Three bosons in a harmonic trap with a dimple, in one dimension

Three bosons (ħ = m = 1) move in the continuum on the whole line, in the potential v(x) = 0.125x² − 2 exp(−(x − 0.5)²). They have the softened dipolar repulsion w(r) = 1/(r² + 1)^(3/2). E is the lowest level, and E′ the second level.

Bounds, including those on v, orbital energies and Onsager's cost, are rounded outwards (lower ones down, upper ones up). Gaps and the percentage recovered come from the printed numbers.

Cutting the line at ±7 with Neumann conditions can only lower E, and v ≥ 6.124 outside. With one, two or three particles out there, their repulsion dropped and the rest bounded as below, the energy is at least −1.631 + 6.124 = 4.493, −1.113 + 2 × 6.124 = 11.135 or 3 × 6.124 = 18.372. So a lower bound for |x| < 7 holds on the whole line, up to 4.493.

Inside the cuts, orbitals 1 to 6 have energies of at least −1.113, 0.213, 0.920, 1.471, 1.999, 2.523. Dropping w gives E ≥ −3 × 1.113 = −3.339.

Onsager: w is positive definite, so the three particles with countercharges 0.9, 0.8 and 0.8 at −0.25, 0.5 and 1 have energy ≥ 0, self-terms included. In place of their repulsion, v gains 0.9w(|x + 0.25|) + 0.8w(|x − 0.5|) + 0.8w(|x − 1|), at a cost of ½(3 + 0.9² + 0.8² + 0.8²)w(0) + 0.64w(0.5) + 0.72w(0.75) + 0.72w(1.25) ≤ 3.548. The new levels inside the cuts give E ≥ 3 × 0.403 − 3.548 = −2.339, recovering 58% of w's effect (about 1.73).

A preliminary trial state gives E ≤ −1.6. Bazley's inequality w ≥ P[P(w + c)⁻¹P]⁻¹P − c holds for any projection P and shift c > 0. If P keeps the orbital products with energy under the cutoff −1.6 + 3c, all others stay at or above −1.6, and a finite matrix gives the bound. Projected singly, the pairs in the orbitals (1,1,1), even or odd under exchange, would trade means for harmonic means:
pair | number | ⟨w⟩ | 1/⟨1/(w + 0.05)⟩ − 0.05
(1,1) even | 3 | 0.624 | 0.434
First order is about −3.339 + 3 × 0.624 ≈ −1.467. The cutoff −1.45 keeps two states and gives −2.033. The best trial state's main configurations in the first eight orbitals have these uncertified weights.
orbitals | energy | in that matrix's lowest state | in the best trial state
(1,1,1) | −3 × 1.113 = −3.339 | 0.9945 | 0.9247
(1,1,3) | −2 × 1.113 + 0.920 = −1.306 | left out | 0.0493
(1,2,2) | −1.113 + 2 × 0.213 = −0.687 | left out | 0.0120
(1,1,2) | −2 × 1.113 + 0.213 = −2.013 | 0.0055 | 0.0047
(1,1,4) | −2 × 1.113 + 1.471 = −0.755 | left out | 0.0044
(1,1,5) | −2 × 1.113 + 1.999 = −0.227 | left out | 0.0017
(1,1,6) | −2 × 1.113 + 2.523 = 0.297 | left out | 0.0008
all others | – | under 0.0005 | 0.0024

Rayleigh–Ritz with walls at ±7 gives upper bounds, and gaps are relative to w's effect, 1.73.
c | cutoff | Neumann states | lower | upper | gap | time
0.05 | −1.45 | 2 | −2.04 | −1.46 | 34% | 40 ms
0.5 | −0.1 | 6 | −1.688 | −1.596 | 5.3% | 40 ms
1 | 1.4 | 16 | −1.638 | −1.604 | 2.0% | 40 ms
2 | 4.4 | 63 | −1.6149 | −1.6082 | 0.39% | 40 ms
3 | 7.4 | 177 | −1.6112 | −1.6091 | 0.12% | 50 ms
7 | 19.4 | 1424 | −1.609693 | −1.609632 | 0.0035% | 1.1 s
At the fixed cutoff 7.4, c = 0.15 gives −1.6232, c = 1.5 gives −1.6127, c = 3 gives −1.6112 and c = 3.3 gives only the omitted states' 7.4 − 3 × 3.3 = −2.5. Altogether −1.609693 ≤ E ≤ −1.609632.

The same method encloses the other states.
state | bound without w (inside the cuts) | main orbitals and weight | lower | upper | minus E
second level | −2.013 | (1,1,2), 71% | −0.633441 | −0.633396 | [0.976191, 0.976297]
third level | −1.306 | (1,1,3), 70% | −0.20917 | −0.20894 | [1.400462, 1.400753]

Other repulsions give:
w | E | E′ − E
0.1/(r² + 1)^(3/2) | [−3.15085, −3.15082] | [1.30163, 1.30168]
0.25/(r² + 1)^(3/2) | [−2.87686, −2.87681] | [1.26161, 1.26170]
0.5/(r² + 1)^(3/2) | [−2.43425, −2.43410] | [1.18149, 1.18229]
1.5/(r² + 1)^(3/2) | [−0.8850, −0.8827] | [0.7544, 0.7587]